Local energies of the spin-½ Ising branched chain with a field along x

Each cell n ∈ ℤ has spins aₙ, bₙ and cₙ of length ½ (ħ = 1), and

H = Σₙ [aᶻₙcᶻₙ + cᶻₙaᶻₙ₊₁ − 2 aᶻₙbᶻₙ − 0.5 (aˣₙ + bˣₙ + cˣₙ)].

Bound the ground-state energy per cell, e, by Barta's inequality with Jastrow functions.

Bounds are rounded outwards (lower ones down, upper ones and ⟨H⟩ up), but a fraction's decimal after ≈ is rounded to the nearest. Gaps come from the printed bounds.

No off-diagonal element in the z basis is positive. The ground state is then nonnegative, so for any ψ > 0, e is an average of the local energy Hψ/ψ per cell over configurations, and at least its minimum. A pattern lists the sites in the order a₁, b₁, c₁, a₂, … and repeats.

For ψ = 1 the local energy is −0.75 on ↑↑↑, −1.75 on ↑↑↓, 0.25 on ↑↓↑ and −1.25 on ↑↑↑↑↑↓, and a search of all patterns finds nothing lower than −1.75.

For ψ = Πₙ u^(2 aᶻₙbᶻₙ) v^(2 (bᶻₙcᶻₙ + cᶻₙaᶻₙ₊₁)), lowering aᶻₙ multiplies ψ by u^(−2bᶻₙ) v^(−2cᶻₙ₋₁); lowering bᶻₙ, by u^(−2aᶻₙ) v^(−2cᶻₙ); lowering cᶻₙ, by v^(−2bᶻₙ − 2aᶻₙ₊₁) (with the values before the move).

pattern | local energy | at u = 3/2, v = 2/3
↑↑↑ | −0.5u⁻¹v⁻¹ − 0.25v⁻² | −1.0625
↑↑↓ | −1 − 0.5u⁻¹v − 0.25v² | −1.3333
↑↓↑ | 0.75 − 0.25(uv⁻¹ + uv) | −0.0625
↑↓↓ | −0.25 − 0.25(uv⁻¹ + uv) | −1.0625
↑↑↑↑↑↓ | −0.5 − 0.25(u⁻¹v⁻¹ + u⁻¹v) − 0.125(v⁻² + v²) | −1.1979
↑↑↓↑↓↓ | −0.625 − 0.25u⁻¹v − 0.125(v² + uv⁻¹ + uv) | −1.1979
↑↓↓↓↑↑ | 0.5 − 0.25v⁻² − 0.5uv⁻¹ | −1.1875

Each piece of the local energy depends on at most three consecutive spins, so a configuration is a path through overlapping words, and the lowest is a cycle. The table shows a few, including the lowest from a search of them all, the pattern ↑↑↓, so e ≥ −4/3 ≈ −1.3333.

A matrix-product state of bond dimension 16 gives e ≤ −1.1585. Each row below optimizes one factor for every product of z components of its type and of even degree. Distances count places in the order above. The factors printed above were simplified, so a row of the same type can do better. A gap is the distance to −1.1585 as a fraction of |e| ≈ 1.1585.

products | factors | e ≥ | gap | some lowest patterns | ⟨H⟩ in ψ | time
pairs, distance ≤ 1 | 3 | −1.311 | 13% | ↑↑↓, ↓↓↑, ↑↓↓↓↑↑ | −0.974 | 0.01 s
pairs, distance ≤ 2 | 6 | −1.202 | 3.8% | ↑↑↑, ↑↑↓, ↑↓↑ | −1.099 | 0.03 s
pairs, distance ≤ 3 | 9 | −1.185 | 2.3% | ↑↑↓, ↓↓↑, ↑↑↓↑↓↓ | −1.113 | 0.08 s
pairs, distance ≤ 4 | 12 | −1.181 | 1.9% | ↑↑↓, ↓↓↑, ↑↑↑↓↓↑ | −1.119 | 0.1 s
pairs, distance ≤ 5 | 15 | −1.179 | 1.8% | ↑↑↓, ↓↓↑, ↑↑↑↑↑↓ | −1.126 | 0.4 s
pairs, distance ≤ 6 | 18 | −1.178 | 1.7% | ↑↑↓, ↓↓↑, ↑↑↑↑↑↓ | not computed | 1 s
degree ≤ 4, distance ≤ 3 | 12 | −1.176 | 1.5% | ↑↑↓, ↓↓↑, ↑↑↓↑↓↓ | −1.127 | 0.1 s
degree ≤ 4, distance ≤ 4 | 24 | −1.1676 | 0.79% | ↑↑↑, ↑↑↓, ↓↓↑ | −1.136 | 0.4 s

So local energies and that state give −1.1676 ≤ e ≤ −1.1585. The lower bound comes from the optimized factors of the row “degree ≤ 4, distance ≤ 4”, by a separate certificate that is not printed. For comparison, locally translation-invariant density matrices on seven spins give e ≥ −1.1612 (0.3 s), a gap of 0.0027, which is 3.4 times narrower than the 0.0091 of local energies. Altogether, with those density matrices, −1.1612 ≤ e ≤ −1.1585.